Covering a molecule with small reduced density matrices: 11 electrons in 8 orbitals of the methylperoxyl radical with its C–O2–O3 angle at 165°

The methylperoxyl radical (CH₃O₂, SMILES CO[O], with its heavy atoms numbered from the left), with its C–O2–O3 angle set to 165°. Its heavy atoms lie in the xy plane. Bond lengths in Å: O2–O3 1.30; C–H6 1.09. We keep 11 electrons in 8 localized ROHF/6-31G* orbitals of the doublet, and freeze the other 14. Filled in the mean field: 1 = σ(O2–O3), 2 = σ(C–H6), 3 = πz(O2–O3), 4 = p(O3), 5 = sp(O2). Half filled: 6 = πz*(O2–O3). Empty: 7 = σ*(O2–O3), 8 = σ*(C–H6).

H = Σ h_pq E_pq + ½ Σ (pq|rs)(E_pq E_rs − δ_qr E_ps), where E_pq = a_p†a_q + b_p†b_q, and a and b annihilate up and down electrons. Our bounds are for this finite model, defined by these rounded integrals, with h_pq = h_qp, (pq|rs) = (qp|rs) = (rs|pq) and all others zero. Repulsion integrals under 10 were replaced by their mean field. All energies are in millihartree.
h11 = −6306, h22 = −3551, h33 = −5448, h44 = −5028, h55 = −5520, h66 = −5021, h77 = −5353, h88 = −2695, h12 = 39, h14 = −38, h15 = −115, h17 = −210, h18 = 24, h23 = −48, h24 = −5, h25 = 27, h26 = −134, h28 = −273, h36 = −60, h38 = 176, h45 = −124, h48 = 12, h57 = −98, h58 = −128, h68 = 127, h78 = 4
(11|11) = 780, (11|22) = 250, (11|33) = 608, (11|44) = 567, (11|55) = 602, (11|66) = 569, (11|77) = 747, (11|88) = 255, (22|22) = 703, (22|33) = 265, (22|44) = 177, (22|55) = 277, (22|66) = 201, (22|77) = 222, (22|88) = 637, (33|33) = 654, (33|44) = 419, (33|55) = 643, (33|66) = 484, (33|77) = 589, (33|88) = 270, (44|44) = 813, (44|55) = 356, (44|66) = 672, (44|77) = 645, (44|88) = 177, (55|55) = 842, (55|66) = 416, (55|77) = 574, (55|88) = 285, (66|66) = 696, (66|77) = 636, (66|88) = 202, (77|77) = 786, (77|88) = 227, (88|88) = 628
(13|13) = 45, (14|14) = 30, (15|15) = 35, (16|16) = 21, (17|17) = 213, (28|28) = 156, (35|35) = 42, (36|36) = 126, (37|37) = 29, (46|46) = 34, (47|47) = 35, (56|56) = 10, (57|57) = 31, (67|67) = 36
(11|15) = 14, (11|17) = 32, (11|26) = 18, (11|28) = 35, (11|38) = −31, (11|45) = 11, (11|57) = 20, (11|58) = 23, (11|68) = −23, (22|12) = −12, (22|17) = 40, (22|18) = −12, (22|26) = −29, (22|36) = 44, (22|38) = 17, (22|57) = −10, (22|58) = −15, (22|68) = 17, (33|17) = 110, (33|26) = 14, (33|28) = 36, (33|36) = 100, (33|38) = −37, (33|58) = 23, (33|68) = −23, (44|17) = −170, (44|26) = 26, (44|28) = 13, (44|36) = −142, (44|38) = −11, (44|48) = −12, (44|57) = 22, (44|58) = 11, (44|68) = −20, (55|14) = 13, (55|15) = 26, (55|17) = 171, (55|26) = 10, (55|28) = 43, (55|36) = 138, (55|38) = −37, (55|57) = 15, (55|58) = 32, (55|68) = −21, (66|17) = −113, (66|26) = 27, (66|28) = 18, (66|36) = −113, (66|38) = −16, (66|57) = 17, (66|58) = 13, (66|68) = −22, (77|17) = −24, (77|26) = 22, (77|28) = 26, (77|36) = −27, (77|38) = −30, (77|57) = 21, (77|58) = 23, (77|68) = −25, (88|17) = 44, (88|26) = −26, (88|36) = 46, (88|38) = 17, (88|58) = −15, (88|68) = 17
(13|35) = 12, (13|37) = 19, (13|67) = 29, (14|15) = 13, (14|47) = −29, (15|57) = 30, (16|37) = 17, (16|67) = −19, (17|28) = 12, (17|36) = 129, (17|38) = −15, (28|36) = 11, (28|68) = −11, (34|46) = −15, (35|56) = 20, (36|38) = −12

We want to raise a lower bound on the energy E of the lowest doublet by treating small clusters of orbitals exactly. Which clusters should they be, and how much does it matter that they agree where they overlap? The variational 2-RDM (two-electron reduced density matrix) lower bound, or bootstrap, is a semidefinite program. Its unknowns are the one- and two-body moments (expectation values), and it minimizes ⟨H⟩ under conditions that the true state meets. The moments that it finds, the minimizer, need not be those of any state. They can be taken real, and averaged over spin rotations. For an open shell, averaging over rotations makes the program smaller but the bound weaker. We start with the sum rules ⟨N⟩ = 11, ⟨E_pq N⟩ = 11⟨E_pq⟩ and ⟨S²⟩ = ¾, and with ⟨O†O⟩ ≥ 0 for every O that removes two electrons (the P condition), adds two (Q) or moves one (G). At each step we try several further conditions, and keep the cheapest that gains at least half as much as the best.

For orbital 1, say, α1 = a1†a1, β1 = b1†b1, α1′ = 1 − α1, n1 = E11, m1 = 2 − n1, q1 = n1 − 1, S1 is its spin, and z1, s1 and d1 project on zero, single and double occupation. A configuration lists the number of electrons in each orbital. The upper bound comes from a trial state, here the lowest doublet eigenvector, at −32147.249. Its main configurations, with their weights rounded down, are 22222100 96.0%, 12122210 1.2%, 02222120 0.81%, 20222102 0.78%, 22122200 0.74%, 22202120 0.08%. Numbers are computed in floating point unless they are called proved. Proved bounds are rounded outwards. Unproved energies and gains can be off by 1 in their last digit, as we round them so that they add up. Working uses the printed numbers, an expectation value given without working uses the unrounded moments, and a 0 may be a small number rounded.

Step 1. P, Q and G give −32152.257, which leaves a gap of 5.008. We show a few of the moments, rounded, in units of 10⁻⁴. We mostly pick ones that differ a lot from the trial state's, or that a test below depends on.
moment | meaning | trial state | minimizer
d7 | σ*(O2–O3) doubly occupied | 103 | 149
m4 | holes in p(O3) | 20 | 93
m2n8 | holes in σ(C–H6) times electrons in σ*(C–H6) | 330 | 338
n7n8 | electrons in σ*(O2–O3) times electrons in σ*(C–H6) | 8 | 124
S3·S7 | spin correlation of πz(O2–O3) and σ*(O2–O3) | 17 | 30
E71 | an electron from σ(O2–O3) to σ*(O2–O3) | 195 | 196
E61E73 | electrons from σ(O2–O3) to πz*(O2–O3) and from πz(O2–O3) to σ*(O2–O3) | 531 | 345
Against the trial state, the minimizer changes the terms of H that move no electrons by +7.14. Among the others, it saves most on moving two electrons from σ(O2–O3) and πz(O2–O3) to πz*(O2–O3) and σ*(O2–O3) (−2.89), then an electron from σ(O2–O3) to σ*(O2–O3) (−2.53), then a pair from σ(O2–O3) to σ*(O2–O3) (−1.66).

Erdahl's T1 condition is ⟨O†O + OO†⟩ ≥ 0 for any sum O of products of three annihilators. The three-body terms cancel. T2 is like T1, but for products of a creator followed by two annihilators. The negative eigenvalues of the whole T1 matrix, over spin orbitals, add up to −596 in those units, with most weight on products of the orbitals 128 (25%), 167 (10%), 268 (10%) and 238 (10%). Those of T2 add up to −3468, led by 7†17 (6%), 7†28 (6%), 7†67 (4%) and 1†17 (4%).

To find the numbered tests, we scan thousands of simple inequalities at the minimizer, and pick a few that it breaks, favouring short ones with a large estimated gain.

(1) X = α2′ + β2′ + α7 − α8 − β8 takes integer values, so X(X − 1) ≥ 0.
⟨½X(X − 1)⟩ = ⟨α8 + β8 + α2′β2′ + α2′α7 + β2′α7 − α2′α8 − β2′α8 − α2′β8 − β2′β8 − α7α8 − α7β8 + α8β8⟩ = 91 + 91 + 83 + 5 + 6 − 85 − 84 − 84 − 85 − 31 − 31 + 89 = −35, which is impossible. The trial state gives 2.6.

(2) W = S1·S7 − S3·S7 vanishes unless σ*(O2–O3) has an unpaired electron. If only orbital 1 has one too, W ≥ −¾, and if only 3 has, W ≥ −¼. If both have, W is 0 in the quartet and ±½√3 in the doublets. So, rounding down, W ≥ −⅞ s7.
⟨⅞ s7 + S1·S7 − S3·S7⟩ = ⅞(101) + (−89) − 30 ≈ −31, which is impossible. The trial state gives 13.

We can ask that a few orbitals have a positive reduced density matrix, with only the electron numbers and spins that the other orbitals can complete. Its higher moments are new unknowns, shared with any other condition on those orbitals.
A condition's cost is its number of Lagrange multipliers: one for an equation or inequality, and r(r + 1)/2 for each spin block with r rows, which makes 6304 for P, Q and G. Its least eigenvalue is that of its matrix at the current minimizer, in the moments' units, with a row for each distinct product of operators. Its gain is the rise in the bound when we add it and solve again. A density matrix has a row for each allowed state. Higher moments are chosen to make the least eigenvalue as large as possible, even where kept conditions share them.
We rank the small sets of orbitals by an estimate of their gain, and try the leading ones and a few others. Once we have kept two sets of four orbitals, we rank only sets of three, and try a set of four only if a test points to it or it was a runner-up in the last step.
condition | cost | least eigenvalue | gain
density matrix of {1,3,7} | 104 | −1.4 | 0.721
density matrix of {1,6,7} | 104 | −4.4 | 1.593
density matrix of {2,7,8} | 104 | −1.3 | 0.690
density matrix of {6,7,8} | 104 | −1.6 | 0.236
density matrix of {1,3,6,7} | 847 | −1.8 | 2.678
density matrix of {1,5,6,7} | 847 | −1.3 | 1.720
We keep the density matrix of {1,6,7}, and the gap falls to 3.415.

T2′ extends T2 by letting each of its two squares add its own single annihilators, on any of the same orbitals, to O. Braces limit O to some orbitals. Doublet or quartet limits O to that spin. Three-positivity is ⟨O†O⟩ ≥ 0 for every O with terms of degree one and three, with the three-body moments as new unknowns.
How much of that density matrix was needed? Each of these follows from it, and is tried in its place.
condition | cost | least eigenvalue | gain | part of its gain
T1 on {1,6,7} | 37 | −24 | 0.254 | 16%
quartet T2 on {1,6,7} | 45 | −28 | 0.438 | 27%
density matrices of {1,6}, {1,7} and {6,7} | 45 | −4.9 | 0.205 | 13%
T2′ on {1,6,7} | 606 | −54 | 1.107 | 69%
T1 on {1,6,7} plus T2′ on {1,6,7} | 643 | – | 1.107 | 69%
three-positivity on {1,6,7} | 1094 | −32 | 1.575 | 99%

Step 2.
moment | meaning | trial state | minimizer
s6 | πz*(O2–O3) singly occupied | 9792 | 9712
m1n8 | holes in σ(O2–O3) times electrons in σ*(C–H6) | 7 | 103
n7n8 | electrons in σ*(O2–O3) times electrons in σ*(C–H6) | 8 | 117
S2·S6 | spin correlation of σ(C–H6) and πz*(O2–O3) | 0 | 18
E61E73 | electrons from σ(O2–O3) to πz*(O2–O3) and from πz(O2–O3) to σ*(O2–O3) | 531 | 296

(3) X = β1′ + α2′ + β2′ − α8 − β8 takes integer values, so X(X − 1) ≥ 0.
⟨½X(X − 1)⟩ = ⟨α8 + β8 + β1′α2′ + β1′β2′ − β1′α8 − β1′β8 + α2′β2′ − α2′α8 − β2′α8 − α2′β8 − β2′β8 + α8β8⟩ = 91 + 91 + 7 + 6 − 26 − 25 + 83 − 85 − 84 − 84 − 85 + 89 = −22, which is impossible. The trial state gives 2.6.

(4) The spin of πz*(O2–O3) can couple to σ(C–H6) only while that holds one electron, and S2·S6 is −¾ in a singlet and ¼ in a triplet. So S2·S6 ≤ ¼ s2.
⟨¼ s2 − S2·S6⟩ = ¼(5) − 18 = −16.75, which is impossible. The trial state gives 0.8.

An independent density matrix keeps its higher moments to itself, which matters only if it has two or more orbitals in common with another.
condition | cost | least eigenvalue | gain if independent | gain
density matrix of {2,6} | 15 | −8.4 | – | 0.015
density matrix of {1,2,8} | 104 | −0.94 | – | 0.395
density matrix of {1,3,7} | 104 | −0.68 | 0.224 | 0.225
density matrix of {2,5,6} | 104 | −2.1 | – | 0.015
density matrix of {2,6,8} | 104 | −2.3 | – | 0.198
density matrix of {2,7,8} | 104 | −1.2 | – | 0.570
density matrix of {1,2,7,8} | 847 | −0.71 | 0.703 | 0.719
density matrix of {1,3,6,7} | 847 | −0.69 | 1.085 | 1.085
density matrix of {1,5,6,7} | 847 | −0.10 | 0.127 | 0.127
We keep the density matrix of {2,7,8}, and the gap falls to 2.845.

Step 3.
moment | meaning | trial state | minimizer
m4 | holes in p(O3) | 20 | 90
s6 | πz*(O2–O3) singly occupied | 9792 | 9694
m2n8 | holes in σ(C–H6) times electrons in σ*(C–H6) | 330 | 343
m3n8 | holes in πz(O2–O3) times electrons in σ*(C–H6) | 8 | 77
E61E73 | electrons from σ(O2–O3) to πz*(O2–O3) and from πz(O2–O3) to σ*(O2–O3) | 531 | 310

The negative eigenvalues of T1 add up to −319, led by 128 (17%), 238 (16%), 178 (11%) and 378 (11%). Those of T2 add up to −1986, led by 7†17 (4%), 6†28 (3%), 8†78 (3%) and 8†18 (3%).

(5) This tests the spins and occupations of σ(C–H6), πz(O2–O3) and σ*(C–H6) with the T1 operators u = b2a3a8 and v = a2a3b8, writing (u,v) for ⟨u†v + vu†⟩.
(u,u) = ⟨β2α3α8 + β2′α3′α8′⟩ = ⟨α8 + β2′α3′ − β2′α8 − α3′α8⟩ = 93 + 9 − 85 − 23 = −6, which is already impossible
(v,v) = ⟨α2α3β8 + α2′α3′β8′⟩ = ⟨β8 + α2′α3′ − α2′β8 − α3′β8⟩ = 93 + 14 − 85 − 16 = 6
(u,v) = ⟨−a2†b8†b2a8⟩ = −1
For O = 5u + v, (O,O) = 25(−6) + 6 + 10(−1) = −154, which is impossible. The trial state gives 29.8.

condition | cost | least eigenvalue | gain if independent | gain
density matrix of {1,2,8} | 104 | −0.52 | 0.009 | 0.010
density matrix of {1,3,7} | 104 | −0.47 | 0.131 | 0.132
density matrix of {2,3,8} | 104 | −0.97 | 0.122 | 0.123
density matrix of {2,5,7} | 104 | −0.01 | 0.000 | 0.000
density matrix of {2,6,8} | 104 | −2.2 | 0.294 | 0.301
density matrix of {3,6,8} | 104 | −0.73 | – | 0.056
density matrix of {1,3,6,7} | 847 | −0.45 | 0.820 | 0.820
density matrix of {2,3,6,8} | 847 | −0.91 | 0.461 | 0.468
The last addition has cut the gain of the density matrix of {1,2,8} from 0.395 to 0.010. We keep the density matrix of {1,3,6,7}, and the gap falls to 2.025.

Step 4.
moment | meaning | trial state | minimizer
z2 | σ(C–H6) empty | 82 | 84
m2q6 | holes in σ(C–H6) times excess electrons in πz*(O2–O3) | 4 | 108
q6n8 | excess electrons in πz*(O2–O3) times electrons in σ*(C–H6) | 3 | 123
S2·S3 | spin correlation of σ(C–H6) and πz(O2–O3) | 0 | 10
E71E63 | electrons from σ(O2–O3) to σ*(O2–O3) and from πz(O2–O3) to πz*(O2–O3) | −1536 | −1587
Against the trial state, the minimizer changes the terms of H that move no electrons by +4.49. Among the others, it saves most on moving two electrons from σ(O2–O3) and πz(O2–O3) to πz*(O2–O3) and σ*(O2–O3) (−1.33), then a pair from p(O3) to σ*(O2–O3) (−0.97), then a pair from σ(O2–O3) to σ*(O2–O3) (−0.76).

(6) W = S2·S8 − 3 S2·S3 vanishes unless σ(C–H6) has an unpaired electron. If only orbital 8 has one too, W ≥ −¾, and if only 3 has, W ≥ −¾. If both have, W is −½ in the quartet and ½ ± ½√13 in the doublets. So, rounding down, W ≥ −(11/8) s2.
⟨(11/8) s2 + S2·S8 − 3 S2·S3⟩ = (11/8)(5) + (−2) − 3(10) ≈ −25.1, which is impossible. The trial state gives 3.4.

condition | cost | least eigenvalue | gain if independent | gain
density matrix of {2,3,4} | 104 | −1.1 | – | 0.012
density matrix of {2,3,6} | 104 | −1.2 | 0.018 | 0.019
density matrix of {2,3,8} | 104 | −1.6 | 0.152 | 0.153
density matrix of {2,6,8} | 104 | −2.0 | 0.242 | 0.245
density matrix of {1,2,6,8} | 847 | −0.77 | 0.287 | 0.303
density matrix of {2,3,6,8} | 847 | −0.82 | 0.412 | 0.454
We keep the density matrix of {2,6,8}, and the gap falls to 1.780.

Step 5.
moment | meaning | trial state | minimizer
m4 | holes in p(O3) | 20 | 86
s6 | πz*(O2–O3) singly occupied | 9792 | 9705
z2 | σ(C–H6) empty | 82 | 83
S2·S4 | spin correlation of σ(C–H6) and p(O3) | 0 | 4
E71E63 | electrons from σ(O2–O3) to σ*(O2–O3) and from πz(O2–O3) to πz*(O2–O3) | −1536 | −1581

The negative eigenvalues of T1 add up to −108, led by 238 (26%), 128 (20%), 177 (11%) and 278 (8%). Those of T2 add up to −740, led by 7†28 (4%), 7†17 (4%), 8†78 (4%) and 6†28 (4%).

(7) The spin of p(O3) can couple to σ(C–H6) only while that holds one electron. So S2·S4 ≤ ¼ s2.
⟨¼ s2 − S2·S4⟩ = ¼(6) − 4 = −2.5, which is impossible. The trial state gives 0.8.

condition | cost | least eigenvalue | gain if independent | gain
density matrix of {2,4} | 15 | −1.3 | – | 0.008
density matrix of {1,3,8} | 104 | −0.06 | 0.001 | 0.001
density matrix of {2,3,8} | 104 | −0.21 | 0.052 | 0.053
density matrix of {2,4,5} | 104 | −0.38 | – | 0.009
density matrix of {2,4,6} | 104 | −0.38 | 0.011 | 0.011
density matrix of {2,4,8} | 104 | −0.35 | 0.023 | 0.023
density matrix of {2,3,4,8} | 847 | −0.12 | 0.088 | 0.089
density matrix of {2,3,6,8} | 847 | −0.12 | 0.170 | 0.209
density matrix of {2,4,5,8} | 847 | −0.12 | 0.031 | 0.031
We keep the density matrix of {2,3,6,8}, and the gap falls to 1.571.

These five additions cost 2006. Leaving out each addition in turn would lose 0.000, 0.291, 0.806, 0.000 and 0.209. So the density matrix of {1,6,7}, for one, could now be dropped. For comparison, P, Q and G would leave 3.202 with all of T1 at a cost of 15792, or 0.181 with all of T2′ at a cost of 164856.

For the member of the multiplet with Sz = S, which S₊ annihilates, instead of the average over rotations, P, Q and G alone would cost 18200 and leave an energy gap of 1.656.

For the conditions that we kept, the Lagrange multipliers write H as a constant plus terms with nonnegative expectation values (a sum-of-squares certificate, too long to print). Rounding them and the trial state, checking in exact arithmetic and rounding the result outwards proves −32148.821 ≤ E ≤ −32147.248.
Evaluating the certificate in the trial state shows where the remaining gap is, rounded so as to add up: 0.175 in P, 0.299 in Q, 0.841 in G, 0.002 in the density matrix of {1,6,7}, 0.083 in the density matrix of {2,7,8}, 0.135 in the density matrix of {1,3,6,7}, 0.001 in the density matrix of {2,6,8} and 0.035 in the density matrix of {2,3,6,8}.